Local energies of the spin-½ Ising comb with a field along x and a field along z

Each cell n ∈ ℤ has spins aₙ and bₙ of length ½ (ħ = 1), and

H = Σₙ [aᶻₙaᶻₙ₊₁ + aᶻₙbᶻₙ − 0.5 (aˣₙ + bˣₙ) − aᶻₙ − bᶻₙ].

Bound the ground-state energy per cell, e, by Barta's inequality with Jastrow functions.

Bounds are rounded outwards (lower ones down, upper ones and ⟨H⟩ up), but a fraction's decimal after ≈ is rounded to the nearest. Gaps come from the printed bounds.

No off-diagonal element in the z basis is positive. The ground state is then nonnegative, so for any ψ > 0, e is an average of the local energy Hψ/ψ per cell over configurations, and at least its minimum. A pattern lists the sites in the order a₁, b₁, a₂, … and repeats.

For ψ = 1 the local energy is −1 on ↑↑, −0.5 on ↑↓, 1 on ↓↓, −0.75 on ↑↑↑↓, −1.25 on ↑↑↓↑ and −7/6 on ↑↑↑↑↓↑, and a search of all patterns finds nothing lower than −1.25.

For ψ = Πₙ u^(bᶻₙ), lowering aᶻₙ multiplies ψ by 1; lowering bᶻₙ, by u⁻¹.

pattern | local energy | at u = 5/2
↑↑ | −0.75 − 0.25u⁻¹ | −0.8500
↑↓ | −0.25 − 0.25u | −0.8750
↓↑ | −0.25 − 0.25u⁻¹ | −0.3500
↓↓ | 1.25 − 0.25u | 0.6250
↑↑↓↑ | −1 − 0.25u⁻¹ | −1.1000
↑↓↓↑ | −0.75 − 0.125(u⁻¹ + u) | −1.1125
↑↓↑↓↓↑ | −7/12 − (1/12)u⁻¹ − (1/6)u | −1.0333

Each piece of the local energy depends on at most three consecutive spins, so a configuration is a path through overlapping words, and the lowest is a cycle. The table shows a few, including the lowest from a search of them all, the pattern ↑↓↓↑, so e ≥ −1.1125.

For ψ = Πₙ u^(aᶻₙ) v^(bᶻₙ) w^(2 aᶻₙbᶻₙ) t^(2 bᶻₙaᶻₙ₊₁), lowering aᶻₙ multiplies ψ by u⁻¹ w^(−2bᶻₙ) t^(−2bᶻₙ₋₁); lowering bᶻₙ, by v⁻¹ w^(−2aᶻₙ) t^(−2aᶻₙ₊₁).

pattern | local energy | at u = 25/22, v = 23/6, w = 4/5, t = 12/11
↑↑ | −0.5 − 0.25(u⁻¹w⁻¹t⁻¹ + v⁻¹w⁻¹t⁻¹) | −0.8268
↑↓ | −0.25(u⁻¹wt + vwt) | −1.0284
↓↑ | −0.25(v⁻¹wt + uwt) | −0.3049
↓↓ | 1.5 − 0.25(vw⁻¹t⁻¹ + uw⁻¹t⁻¹) | 0.0764
↑↑↓↑ | −0.75 − 0.125(u⁻¹w⁻¹t⁻¹ + v⁻¹w⁻¹t + v⁻¹wt⁻¹ + uwt) | −1.0684
↑↑↓↓ | −0.125(u⁻¹w⁻¹t + v⁻¹w⁻¹t + vw⁻¹t + uw⁻¹t) | −1.0416
↑↓↓↑ | −0.5 − 0.125(u⁻¹wt⁻¹ + v⁻¹wt⁻¹ + vwt⁻¹ + uwt⁻¹) | −1.0601
↑↑↓↑↑↓ | −0.5 − (1/12)(u⁻¹w⁻¹t + u⁻¹wt⁻¹ + v⁻¹w⁻¹t + v⁻¹wt⁻¹ + vwt + uwt) | −1.0608

With words of three spins, the search finds no cycle below the pattern ↑↑↓↑, so e ≥ −1.0684.

For ψ = Πₙ u^(aᶻₙ) v^(bᶻₙ) w^(2 aᶻₙbᶻₙ) t^(2 aᶻₙaᶻₙ₊₁), lowering aᶻₙ multiplies ψ by u⁻¹ w^(−2bᶻₙ) t^(−2aᶻₙ₋₁ − 2aᶻₙ₊₁); lowering bᶻₙ, by v⁻¹ w^(−2aᶻₙ).

pattern | local energy | at u = 2, v = 3, w = 4/5, t = 2/3
↑↑ | −0.5 − 0.25(u⁻¹w⁻¹t⁻² + v⁻¹w⁻¹) | −0.9557
↑↓ | −0.25(u⁻¹wt⁻² + vw) | −0.8250
↓↑ | −0.25(v⁻¹w + uwt⁻²) | −0.9667
↓↓ | 1.5 − 0.25(vw⁻¹ + uw⁻¹t⁻²) | −0.8438
↑↑↑↓ | −0.25 − 0.125(u⁻¹w⁻¹t⁻² + u⁻¹wt⁻² + v⁻¹w⁻¹ + vw) | −0.8904
↑↑↓↑ | −0.75 − 0.125(u⁻¹w⁻¹t² + v⁻¹w⁻¹ + v⁻¹w + uwt²) | −0.9590

With words of five spins, the search finds no cycle below the pattern ↓↑, so e ≥ −29/30 ≈ −0.9667.

A matrix-product state of bond dimension 16 gives e ≤ −0.9156. Each row below optimizes one factor for every product of z components of its type. Distances count places in the order above. The factors printed above were simplified, so a row of the same type can do better. A gap is the distance to −0.9156 as a fraction of |e| ≈ 0.9156.

products | factors | e ≥ | gap | some lowest patterns | ⟨H⟩ in ψ | time
one site | 2 | −1.104 | 21% | ↑↑↓↑, ↑↓↓↑ | −0.780 | 0.01 s
pairs, distance ≤ 1 | 4 | −1.067 | 17% | ↑↑↓↑, ↑↑↓↓, ↑↓↓↑ | −0.818 | 0.01 s
pairs, distance ≤ 2 | 6 | −0.949 | 3.6% | ↑↑, ↑↓, ↓↓ | −0.9109 | 0.02 s
pairs, distance ≤ 3 | 8 | −0.949 | 3.6% | ↑↑, ↑↓, ↓↓ | −0.9108 | 0.02 s
pairs, distance ≤ 4 | 10 | −0.933 | 1.9% | ↑↑, ↑↑↓↑, ↑↑↑↑↑↑↓↑ | −0.9126 | 0.1 s
pairs, distance ≤ 5 | 12 | −0.932 | 1.8% | ↑↑, ↑↑↓↑, ↑↑↑↑↑↑↓↑ | −0.9132 | 0.2 s
pairs, distance ≤ 6 | 14 | −0.931 | 1.7% | ↓↑, ↑↑↓↑, ↑↑↑↑↑↑↓↑ | not computed | 0.4 s
degree ≤ 4, distance ≤ 2 | 8 | −0.945 | 3.2% | ↑↑, ↓↑, ↑↑↑↓ | −0.9116 | 0.03 s
degree ≤ 4, distance ≤ 3 | 16 | −0.945 | 3.2% | ↑↑, ↑↓, ↓↑ | −0.9115 | 0.3 s

So local energies and that state give −0.931 ≤ e ≤ −0.9156. The lower bound comes from the optimized factors of the row “pairs, distance ≤ 6”, by a separate certificate that is not printed. For comparison, locally translation-invariant density matrices on seven spins give e ≥ −0.9208 (0.4 s), a gap of 0.0052, which is 3.0 times narrower than the 0.0154 of local energies. Altogether, with those density matrices, −0.9208 ≤ e ≤ −0.9156.